Klein–Gordon levels of a spinless particle in the Deutsch potential, from both sides

In the continuum in three dimensions (ħ = c = 1, unit mass), (E − V)²ψ = (1 − ∇²)ψ with V = −0.9(1 − e^(−0.2r))/r. Bound the lowest positive E for ℓ = 0, ℓ = 1 and ℓ = 2. Errors are relative to the binding energy 1 − E.

Bounds are rounded outwards (lower ones down, upper ones up). Errors come from the printed numbers.

In each sector, and for any φ(r), completing a square gives 1 − ∇² ≥ M = 1 + φ′ + (2ℓ + 2)φ/r − φ². A solution needs (E − V)² ≥ M somewhere, and V ≤ 0, so E ≥ inf L with L = V + √M. From above, a trial energy E < 1 is at or above the level once ⟨(E − V)²⟩ ≥ 1 + ⟨p²⟩ in some state, so any reduced radial function u gives E ≤ ⟨V⟩ + √(1 + ⟨p²⟩ − ⟨V²⟩ + ⟨V⟩²). From a simple start, and with coefficients from convex optimization, each step adds the term that does best and can be rounded and proved in interval arithmetic, with near ties going to the shorter formula. A few of the others, picked by rank, are compared with it, using unrounded and uncertified optima. The tables give L at a few radii, the lower bound's error, and the time to round and prove it. Errors are measured from the middle of a validated node count's interval.

Take ℓ = 0.
1. With φ = 0.2, M = 0.4/r + 0.96 and L ≥ 0.9054, tightest at r ≈ 4.4.
2. Adding e^(−0.2r) removes 96% of the error. That gain would be 94% as large with r/√(100 + r²) and 52% with r/√(400 + r²). With φ = 0.306 − 0.299e^(−0.2r), M = 0.612/r + 0.906364 − 0.598e^(−0.2r)/r + 0.242788e^(−0.2r) − 0.089401e^(−0.4r) and L ≥ 0.9166, tightest at r ≈ 6.6.
3. Adding r/(100 + r²) removes 91% of the error. That gain would be 75% as large with r e^(−0.1r) and 3.0% with 1/(2 + r). With φ = 0.389 − 0.3877e^(−0.2r) − 1.227r/(100 + r²), M = 0.778/r + 0.848679 − 0.7754e^(−0.2r)/r + 0.3791706e^(−0.2r) − 0.15031129e^(−0.4r) − 3.681/(100 + r²) + 0.954606r/(100 + r²) − 0.9514158r e^(−0.2r)/(100 + r²) + 0.948471r²/(100 + r²)² and L ≥ 0.917054, tightest at r ≈ 5.3 and 12.
4. Adding r e^(−r) removes 55% of the error. That gain would be 85% as large with 1/(10 + r) and 58% with r/√(4 + r²). With φ = 0.384 − 0.384e^(−0.2r) − 1.144r/(100 + r²) + 0.0029r e^(−r), φ′ + 2φ/r = 0.768/r + 0.0768(r − 10)e^(−0.2r)/r − 1.144(300 + r²)/(100 + r²)² + 0.0029(3 − r)e^(−r) and L ≥ 0.917079, tightest at r ≈ 5.1 and 9.9.
A node count gives 0.9170991 < E < 0.9170992.
step | L(1) | L(3.2) | L(5.8) | L(9.4) | L(20) | error | time
1 | 1.0030 | 0.9087 | 0.9079 | 0.9201 | 0.9458 | 14% | 20 ms
2 | 0.91742 | 0.91693 | 0.91665 | 0.91723 | 0.92579 | 0.60% | 70 ms
3 | 0.917091 | 0.917161 | 0.917058 | 0.917078 | 0.917804 | 0.054% | 0.1 s
4 | 0.917112 | 0.917103 | 0.917082 | 0.917082 | 0.91822 | 0.024% | 0.3 s
u = r e^(−0.22r) has ⟨p²⟩ = 0.0484, ⟨V⟩ = −2673/25600 ≈ −0.10441 and ⟨V²⟩ = 3267/280000 ≈ 0.01167, so the root is about 1.02354 and E ≤ 0.9192 (2.5%). u = r e^(−0.316√(r² + 36)) has ⟨p²⟩ ≈ 0.0477373, ⟨V⟩ ≈ −0.1061938 and ⟨V²⟩ ≈ 0.0118487, so the root is about 1.0233112 and E ≤ 0.917118 (0.023%). The Schrödinger level, near 0.917646 with its rest mass, is too high by about 0.66%.

Take ℓ = 1. As V ≥ −0.9/r, N = ½ + √(2.25 − 0.81) ≈ 1.70000 gives E ≥ N/√(N² + 0.81) ≥ 0.8837 (115%).
1. With φ = 0.23, M = 0.92/r + 0.9471 and L ≥ 0.9407, tightest at r ≈ 8.4.
2. Adding r/√(100 + r²) removes 97% of the error. That gain would be 97% as large with r e^(−0.05r). With φ = 0.055 + 0.2471r/√(100 + r²), M = 0.22/r + 0.996975 + 1.2355/√(100 + r²) − 0.027181r/√(100 + r²) − 0.06105841r²/(100 + r²) − 0.2471r²/(100 + r²)^(3/2) and L ≥ 0.94578, tightest at r ≈ 5.3 and 12.
3. Adding r e^(−r) removes 45% of the error. That gain would be 64% as large with r/(2 + r). With φ = 0.054 + 0.2471r/√(100 + r²) − 0.057r e^(−r), φ′ + 4φ/r = 0.216/r + 0.9884(125 + r²)/(100 + r²)^(3/2) + 0.057(r − 5)e^(−r) and L ≥ 0.945855, tightest at r ≈ 11.
A node count gives 0.94594704 < E < 0.94594705.
step | L(3) | L(6.4) | L(10) | L(15) | L(20) | error | time
1 | 0.9844 | 0.9429 | 0.9415 | 0.9472 | 0.9524 | 9.7% | 20 ms
2 | 0.94808 | 0.94584 | 0.94583 | 0.94588 | 0.94639 | 0.31% | 90 ms
3 | 0.945911 | 0.945890 | 0.945868 | 0.946009 | 0.946572 | 0.17% | 0.2 s
u = r² e^(−0.22r) has ⟨p²⟩ = 0.0484, ⟨V⟩ ≈ −0.076883 and ⟨V²⟩ ≈ 0.006453, so the root is about 1.023649 and E ≤ 0.94677 (1.5%). u = r² e^(−0.296√(r² + 64)) has ⟨p²⟩ ≈ 0.05157141, ⟨V⟩ ≈ −0.07930486 and ⟨V²⟩ ≈ 0.00670975, so the root is about 1.02525651 and E ≤ 0.9459517 (0.0086%).

Take ℓ = 2. As V ≥ −0.9/r, N = ½ + √(6.25 − 0.81) ≈ 2.83238 gives E ≥ N/√(N² + 0.81) ≥ 0.9530 (32%).
1. With φ = 0.23, M = 1.38/r + 0.9471 and L ≥ 0.9621, tightest at r ≈ 13.
2. Adding r/√(100 + r²) removes 97% of the error. That gain would be 89% as large with e^(−0.1r). With φ = 0.043 + 0.2141r/√(100 + r²), M = 0.258/r + 0.998151 + 1.4987/√(100 + r²) − 0.0184126r/√(100 + r²) − 0.04583881r²/(100 + r²) − 0.2141r²/(100 + r²)^(3/2) and L ≥ 0.964359, tightest at r ≈ 16.
3. Adding r/√(400 + r²) removes 76% of the error. That gain would be 97% as large with e^(−0.1r). With φ = 0.052 + 0.1869r/√(100 + r²) + 0.02296r/√(400 + r²), φ′ + 6φ/r = 0.312/r + 0.3738(350 + 3r²)/(100 + r²)^(3/2) + 0.04592(1400 + 3r²)/(400 + r²)^(3/2) and L ≥ 0.964419, tightest at r ≈ 8.0, 16 and 46.
A node count gives 0.96443826 < E < 0.96443827.
step | L(6) | L(10) | L(15) | L(21) | L(30) | error | time
1 | 0.9801 | 0.9639 | 0.9623 | 0.9642 | 0.9666 | 6.6% | 20 ms
2 | 0.964383 | 0.964493 | 0.964362 | 0.964452 | 0.964724 | 0.22% | 80 ms
3 | 0.964572 | 0.964429 | 0.964420 | 0.964432 | 0.964439 | 0.054% | 0.2 s
u = r³ e^(−0.22r) has ⟨p²⟩ = 0.0484, ⟨V⟩ ≈ −0.059031 and ⟨V²⟩ ≈ 0.003828, so the root is about 1.023746 and E ≤ 0.96472 (0.79%). u = r³ e^(−0.252√(r² + 64)) has ⟨p²⟩ ≈ 0.04773428, ⟨V⟩ ≈ −0.05900917 and ⟨V²⟩ ≈ 0.00376706, so the root is about 1.02344971 and E ≤ 0.9644406 (0.0066%).

Without the node counts, the best bounds above put the steps from one of these levels to the next between 0.02873 and 0.02888, and between 0.01846 and 0.01859.